The Neumann gap of a polyomino of 17 squares

· · · · · A · · ·
· · · · · B C D E
· F · · G H · · ·
I J K L M N O · ·
P · Q · · · · · ·

With ∂ψ/∂n = 0 on the boundary of these 17 unit squares, the continuum −∇² has λ₁ = 0. Bound λ₂. How good are the upper bounds from its area and moments?

Bounds are rounded outwards (lower ones down, upper ones up). Widths and ratios come from the printed bounds.

Let m be the mean of ψ on a square. Over adjacent pairs, Σ(m − m′)² ≤ ∫|∇ψ|², and the variance within the squares is at most ∫|∇ψ|²/π². Adding the variances between and within them gives 1/λ₂ ≤ 1/a + 1/π², where a is the gap of the squares' graph Laplacian.

Dropping HN leaves a tree. Join every pair of squares by its path. By Cauchy–Schwarz, 17/a is at most the largest total length of the paths through one link.

link | smaller side | sizes | each side's summed distances to it | total length
GM | ABCDEGH | 7, 10 | 18, 25 | 7×10 + 10×18 + 7×25 = 425
LM | FIJKLPQ | 7, 10 | 15, 28 | 7×10 + 10×15 + 7×28 = 416
GH | ABCDEH | 6, 11 | 12, 35 | 6×11 + 11×12 + 6×35 = 408
KL | FIJKPQ | 6, 11 | 9, 38 | 6×11 + 11×9 + 6×38 = 393
BH | ABCDE | 5, 12 | 7, 46 | 5×12 + 12×7 + 5×46 = 374
JK | FIJP | 4, 13 | 4, 50 | 4×13 + 13×4 + 4×50 = 304
BC | CDE | 3, 14 | 3, 59 | 3×14 + 14×3 + 3×59 = 261
CD | DE | 2, 15 | 1, 73 | 2×15 + 15×1 + 2×73 = 191
IJ | IP | 2, 15 | 1, 64 | 2×15 + 15×1 + 2×64 = 173
MN | NO | 2, 15 | 1, 47 | 2×15 + 15×1 + 2×47 = 139
DE | E | 1, 16 | 0, 88 | 16 + 88 = 104
IP | P | 1, 16 | 0, 79 | 16 + 79 = 95
FJ | F | 1, 16 | 0, 66 | 16 + 66 = 82
AB | A | 1, 16 | 0, 64 | 16 + 64 = 80
NO | O | 1, 16 | 0, 62 | 16 + 62 = 78
KQ | Q | 1, 16 | 0, 57 | 16 + 57 = 73

So a ≥ 1/25 and λ₂ ≥ 0.0398. The full Laplacian has the diagonal (1, 3, 2, 2, 1, 1, 2, 3, 2, 3, 3, 2, 3, 3, 1, 1, 1). With 0.0645 taken off it, the pivots are 0.936, 1.87, 1.40, 1.22, 0.117, 0.936, 1.94, 0.715, 1.94, 1.35, 2.19, 1.48, 1.37, −0.629, 2.53, 0.137, 0.0018. Only N's is negative, so a > 0.0645 and λ₂ ≥ 0.0640. From above, try a bilinear ψ with these corner values:

  ·   ·   ·   ·   · −16 −16   ·   ·   ·
  ·   ·   ·   ·   · −15 −15 −19 −21 −22
  ·  20  21   ·  −6  −9 −13 −19 −21 −22
 23  21  18  10  −1  −6  −8  −8   ·   ·
 23  22  16  11   1  −5  −7  −8   ·   ·
 24  24  14  15   ·   ·   ·   ·   ·   ·

Summed from A to Q, ∫|∇ψ|² = (6 + 136 + 160 + 24 + 6 + 28 + 196 + 154 + 16 + 132 + 264 + 676 + 196 + 30 + 4 + 16 + 66)/6 = 1055/3, ∫ψ² = (8652 + 6148 + 9880 + 14412 + 16644 + 14410 + 1186 + 2992 + 17830 + 13404 + 6936 + 1330 + 370 + 1536 + 2164 + 19468 + 7080)/36 = 72221/18 and ∫ψ = −1/4. Without its mean, ψ gives λ₂ ≤ 0.0877. On triangles of diameter h, Crouzeix–Raviart elements with Liu's correction, and conforming linear ones, give these lower and upper bounds:

h | edges | lower | upper | width/upper | time
1 | 119 | 0.0699 | 0.0884 | 21% | 6 ms
1/2 | 442 | 0.0745 | 0.0820 | 9.1% | 10 ms
1/4 | 1700 | 0.0766 | 0.0796 | 3.8% | 20 ms
1/8 | 6664 | 0.0774 | 0.0787 | 1.7% | 0.2 s (also bounding λ₃ to λ₆)

From the picture's lower left corner, the centroid is (145/34, 75/34), the variances of x and y are 19681/3468 and 4681/3468, and their covariance is 507/289. So 3x + y, less its mean, gives λ₂ ≤ 0.159, which is 2.0 times the table's 0.0787. The disc of equal area (Szegő–Weinberger) gives 1.8412²π/17 ≤ 0.627, or 8.0 times.